Two-electron density-matrix bounds for CSO with S–O at 2.1 Å, (12e, 10o)

The model geometry is linear, with these bond lengths in Å: C–S 1.54; S–O 1.48. From there S–O is set to 2.1 Å, the pieces moving rigidly. H is the Coulomb Hamiltonian of 12 electrons in the 10 natural orbitals of a ¹A₁ CASSCF/cc-pVDZ solution, with 9 inner orbitals (7 a₁, 1 b₁, 1 b₂) kept full. This finite model is defined by its integrals in double precision, and its lower bounds say nothing about the continuum.

Orbitals (C2v labels; main atomic weights):
1 (a₁): σ(C–S); C 2s 40%, S 3p 35%
2 (b₁), 3 (b₂): π(C–S, S–O); S 3p 63%, C 2p 20%
4 (b₁), 5 (b₂): π on O; O 2p 79%, C 2p 14%
6 (a₁): σ(C–S, S–O); C 2p 43%, C 2s 23%, O 2p 18%
7 (a₁): σ*(S–O); O 2p 74%, C 2p 13%
8 (b₁), 9 (b₂): π*(C–S); C 2p 63%, S 3p 31%
10 (a₁): σ*(C–S); S 3p 36%, C 2p 27%, non-valence 13%

The determinant Φ with occupations |2222220000⟩ lies at −509.9364 hartree. E is H's lowest singlet eigenvalue, in millihartree (mEh) from there, and −E will be called the correlation energy. How closely does each positivity condition bound E, and what does it forbid?

Energy bounds are rounded outwards (lower ones down, upper ones up). The gaps and percentages that follow come from the printed numbers, and are rounded down where marked ≥.

⟨H⟩ is linear in the one- and two-electron density matrices (the moments), so its minimum under conditions that every state obeys is a lower bound, here certified in interval arithmetic. The minimizing moments are called the optimum. With annihilators a, occupations n = a†a and their total N, ⟨B†B⟩ ≥ 0 for any linear combination B of monomials aa (D), a†a† (Q) or a†a (G). For aaa (T1) or a†aa (T2), the three-electron terms cancel in ⟨B†B + BB†⟩ ≥ 0. The moments are spin-invariant, and obey the sum rules ⟨X(N − 12)⟩ = ⟨XS_z⟩ = 0 for X = 1 or a†a. So the 12 electrons form 21 singlet and 45 triplet pairs, and the 8 holes 10 and 18. The 755 distinct moments fill blocks of these sizes.
operators | A₁ | A₂ | B₁ | B₂
D, Q, spin 0 | 22 | 9 | 12 | 12
D, Q, spin 1 | 12 | 9 | 12 | 12
G, spin 0 | 34 | 18 | 24 | 24
G, spin 1 | 34 | 18 | 24 | 24
T1, spin 1/2 | 92 | 72 | 83 | 83
T1, spin 3/2 | 28 | 36 | 28 | 28
T2, spin 1/2 | 280 | 216 | 252 | 252
T2, spin 3/2 | 120 | 108 | 111 | 111

H couples Φ by V = 146 mEh to a function with occupations |2221211100⟩ that lies Δ = 489 above it, so those two alone reach about Δ/2 − √(V² + Δ²/4) = −40. Full CI (3,588 ¹A₁ functions) gives a state Ψ with the leading weights |2222220000⟩ 0.749, |2221211100⟩ 0.043, |2222111010⟩ 0.043, |2222022000⟩ 0.020, |2220222000⟩ 0.020, |2222202000⟩ 0.012 and occupations 1.971, 1.953, 1.953, 1.870, 1.870, 1.825, 0.267, 0.133, 0.133, 0.025. Another singlet lies only about 33 mEh higher, so an optimum may resemble a mixture of states more than Ψ. Ψ proves E ≤ −191.85 and is numerically exact, so a lower bound's gap to that is its own slack. Among cheaper upper bounds, CISD (97 functions) gives −156, CISDT (473 functions) gives −170 and CISDTQ (1,435 functions) gives −188.2.

In the ladder, Pauli caps each spin orbital at one electron. An eigenvalue is the least value of a condition's mean square over B with coefficients of norm 1, and the last column has those below −10⁻⁵ of the next two conditions, at each optimum.
conditions | E ≥ | gap | gap over −E | seconds | eigenvalues
D | −11834 | 11642.15 | 6068% | 0.3 | Q −5.0, G −30
D+Pauli | −11322 | 11130.15 | 5801% | 0.3 | Q −1.0, G −10
DQ | −2758 | 2566.15 | 1338% | 0.4 | G −2.7, T1 −0.50
DG | −311.4 | 119.55 | 62% | 0.4 | Q −0.37, T1 −0.37
DQG | −242.8 | 50.95 | 27% | 0.5 | T1 −0.026, T2 −0.041
DQG+T1 | −227.2 | 35.35 | 18% | 1.2 | T2 −0.026
DQG+T2 | −199.59 | 7.74 | 4.0% | 10 | T1 −0.0027
DQG+T1+T2 | −199.41 | 7.56 | 3.9% | 10 | –

D alone lets orbital 7 [σ*(S–O)] hold 5.07 electrons, and Pauli closes 4.4% of the D gap.

The D+Pauli optimum violates Q, for example on orbitals 4, 5 [π on O]. For B = a†₄↑a†₅↑, B†B = (1−n₄↑)(1−n₅↑) = 1 − n₄↑ − n₅↑ + n₄↑n₅↑ has the mean 0.004 in Ψ, but −0.970 in that optimum. In all, Q closes 77% of the D+Pauli gap. Imposing this inequality alone gains next to nothing. All of Q on these 2 orbitals gives E ≥ −11307, or 0.2% of the gain from Q.

The DQ optimum violates G, for example on orbitals 4, 5 [π on O] and 8, 9 [π*(C–S)]. Take B₁ = a†₈↑a₄↑ and B₂ = a†₉↓a₅↓.
rounded mean of | Ψ | DQ
B₁†B₁ = n₄↑(1−n₈↑) = n₄↑ − n₄↑n₈↑ | 0.907 | −0.067
B₂†B₂ = n₅↓(1−n₉↓) = n₅↓ − n₅↓n₉↓ | 0.907 | −0.067
B₁†B₂ = a†₄↑a₈↑a†₉↓a₅↓ = −a†₄↑a†₉↓a₈↑a₅↓ | 0.027 | −0.804
The last column's −0.067 for B₁ is already impossible, and the cross term makes it worse. For B = B₁ + B₂, ⟨B†B⟩ = −0.067 − 0.067 − 2×0.804 = −1.742, against 1.868 in Ψ. In all, G closes 98% of the DQ gap. Imposing this 2×2 block alone gives E ≥ −2752, or 0.2% of the gain from G. All of G on these 4 orbitals gives E ≥ −2711, or 1.9% of that gain.

The DG optimum violates Q, for example on orbitals 4, 5 [π on O]. Take B₁ = a†₅↑a†₅↓ and B₂ = a†₄↑a†₄↓.
rounded mean of | Ψ | DG
B₁†B₁ = (1−n₅↑)(1−n₅↓) = 1 − n₅↑ − n₅↓ + n₅↑n₅↓ | 0.028 | −0.022
B₂†B₂ = (1−n₄↑)(1−n₄↓) = 1 − n₄↑ − n₄↓ + n₄↑n₄↓ | 0.028 | −0.022
B₁†B₂ = a₅↓a₅↑a†₄↑a†₄↓ = a†₄↑a†₄↓a₅↓a₅↑ | 0.022 | −0.136
The last column's −0.022 for B₁ is already impossible, and the cross term makes it worse. For B = B₁ + B₂, ⟨B†B⟩ = −0.022 − 0.022 − 2×0.136 = −0.316, against 0.100 in Ψ. In all, Q closes 57% of the DG gap. Imposing this 2×2 block alone gives E ≥ −309.3, or 3.1% of the gain from Q. All of Q on these 2 orbitals gives E ≥ −309.3, or 3.1% of that gain.

The DQG optimum violates T1, for example on orbitals 1 [σ(C–S)], 6 [σ(C–S, S–O)], 7 [σ*(S–O)] and 10 [σ*(C–S)]. Take B₁ = a₁₀↑a₇↑a₁↑ and B₂ = a₁₀↑a₇↑a₆↑ (braces are anticommutators).
rounded mean of | Ψ | DQG
{B₁†, B₁} = n₁↑n₇↑n₁₀↑ + (1−n₁↑)(1−n₇↑)(1−n₁₀↑) = 1 − n₁↑ − n₇↑ − n₁₀↑ + n₁↑n₇↑ + n₁↑n₁₀↑ + n₇↑n₁₀↑ | 0.007 | −0.002
{B₂†, B₂} = n₆↑n₇↑n₁₀↑ + (1−n₆↑)(1−n₇↑)(1−n₁₀↑) | 0.009 | −0.002
{B₁†, B₂} = [n₇↑n₁₀↑ − (1−n₇↑)(1−n₁₀↑)]a†₁↑a₆↑ = −(1 − n₇↑ − n₁₀↑)a†₁↑a₆↑ | 0.006 | 0.010
The last column's −0.002 for B₁ is already impossible, and the cross term makes it worse. For B = B₁ − B₂, ⟨B†B + BB†⟩ = −0.002 − 0.002 − 2×0.010 = −0.024, against 0.004 in Ψ. In all, T1 closes 31% of the DQG gap. Imposing this 2×2 block alone gives E ≥ −241.8, or 6.4% of the gain from T1. All of T1 on these 4 orbitals gives E ≥ −240.4, or 15% of that gain.

The DQG optimum violates T2, for example on orbitals 2, 3 [π(C–S, S–O)], 5 [π on O] and 8, 9 [π*(C–S)]. Take B₁ = a†₂↑a₅↑a₃↑ and B₂ = a†₈↑a₉↑a₅↑.
rounded mean of | Ψ | DQG
{B₁†, B₁} = (1−n₂↑)n₃↑n₅↑ + n₂↑(1−n₃↑)(1−n₅↑) = n₂↑ − n₂↑n₃↑ − n₂↑n₅↑ + n₃↑n₅↑ | 0.020 | 0.040
{B₂†, B₂} = n₅↑(1−n₈↑)n₉↑ + (1−n₅↑)n₈↑(1−n₉↑) | 0.025 | −0.003
{B₁†, B₂} = −[n₅↑ + (1−n₅↑)]a†₃↑a†₈↑a₉↑a₂↑ = −a†₃↑a†₈↑a₉↑a₂↑ | 0.014 | 0.023
The last column's −0.003 for B₂ is already impossible, and the cross term makes it worse. For B = B₁ − 2B₂, ⟨B†B + BB†⟩ = 0.040 − 4×0.003 − 4×0.023 = −0.064, against 0.064 in Ψ. In all, T2 closes 85% of the DQG gap. Imposing this 2×2 block alone gains next to nothing. All of T2 on these 5 orbitals gives E ≥ −241.8, or 2.3% of the gain from T2.

The DQG+T1 optimum violates T2, for example on orbitals 3 [π(C–S, S–O)], 4 [π on O], 7 [σ*(S–O)] and 8 [π*(C–S)]. Take B₁ = a†₇↓a₇↑a₄↑, B₂ = a†₃↓a₄↑a₃↑ and B₃ = a†₈↓a₈↑a₄↑.
rounded mean of | Ψ | DQG+T1
{B₁†, B₁} = n₄↑n₇↑(1−n₇↓) + (1−n₄↑)(1−n₇↑)n₇↓ = n₇↓ + n₄↑n₇↑ − n₄↑n₇↓ − n₇↑n₇↓ | 0.0621 | 0.0926
{B₂†, B₂} = n₃↑(1−n₃↓)n₄↑ + (1−n₃↑)n₃↓(1−n₄↑) | 0.0152 | 0.0119
{B₃†, B₃} = n₄↑n₈↑(1−n₈↓) + (1−n₄↑)(1−n₈↑)n₈↓ | 0.0156 | 0.0093
{B₁†, B₂} = −[n₄↑ + (1−n₄↑)]a†₃↓a†₇↑a₇↓a₃↑ = −a†₃↓a†₇↑a₇↓a₃↑ | −0.0004 | −0.0014
{B₁†, B₃} = [n₄↑ + (1−n₄↑)]a†₇↑a†₈↓a₈↑a₇↓ = a†₇↑a†₈↓a₈↑a₇↓ | −0.0122 | −0.0268
{B₂†, B₃} = −[n₄↑ + (1−n₄↑)]a†₃↑a†₈↓a₈↑a₃↓ = −a†₃↑a†₈↓a₈↑a₃↓ | −0.0013 | −0.0079
For B = B₁ + 2B₂ + 3B₃, the last column gives ⟨B†B + BB†⟩ = 0.0926 + 4×0.0119 + 9×0.0093 − 4×0.0014 − 6×0.0268 − 12×0.0079 = −0.0373, against 0.1729 in Ψ. In all, T2 closes 79% of the DQG+T1 gap. Imposing this 3×3 block alone gains next to nothing. All of T2 on these 4 orbitals gains next to nothing.

The optima's moments, here and above, are uncertified. In this selection, n with no arrow counts both spins, and S is an orbital's spin.
rounded mean of | Ψ | DQG+T1+T2 | DQG+T1 | DQG | DQ
n₁ | 1.971 | 1.963 | 1.954 | 1.942 | 1.417
n₂, n₃ | 1.953 | 1.942 | 1.921 | 1.919 | 1.710
n₄, n₅ | 1.870 | 1.830 | 1.800 | 1.751 | 1.042
n₆ | 1.825 | 1.761 | 1.745 | 1.724 | 1.020
n₇ | 0.267 | 0.391 | 0.470 | 0.591 | 1.038
n₈, n₉ | 0.133 | 0.157 | 0.177 | 0.178 | 1.238
n₁₀ | 0.025 | 0.028 | 0.034 | 0.046 | 0.544
a†₇↑a†₇↓a₄↓a₄↑ | −0.132 | −0.110 | −0.086 | −0.071 | 0.004
a†₇↑a†₇↓a₆↓a₆↑ | −0.108 | −0.118 | −0.175 | −0.175 | −0.264
a†₈↑a†₈↓a₂↓a₂↑ | −0.078 | −0.079 | −0.104 | −0.104 | 0.000
S₆·S₇ | −0.061 | −0.086 | −0.068 | −0.058 | −0.018
S₄·S₈ | −0.039 | −0.046 | −0.053 | −0.061 | 0.336

So −199.41 ≤ E ≤ −191.85. CISD provably holds at least 156/242.8 ≥ 64.2% of the correlation energy by DQG, and 156/199.41 ≥ 78.2% by DQG+T1+T2.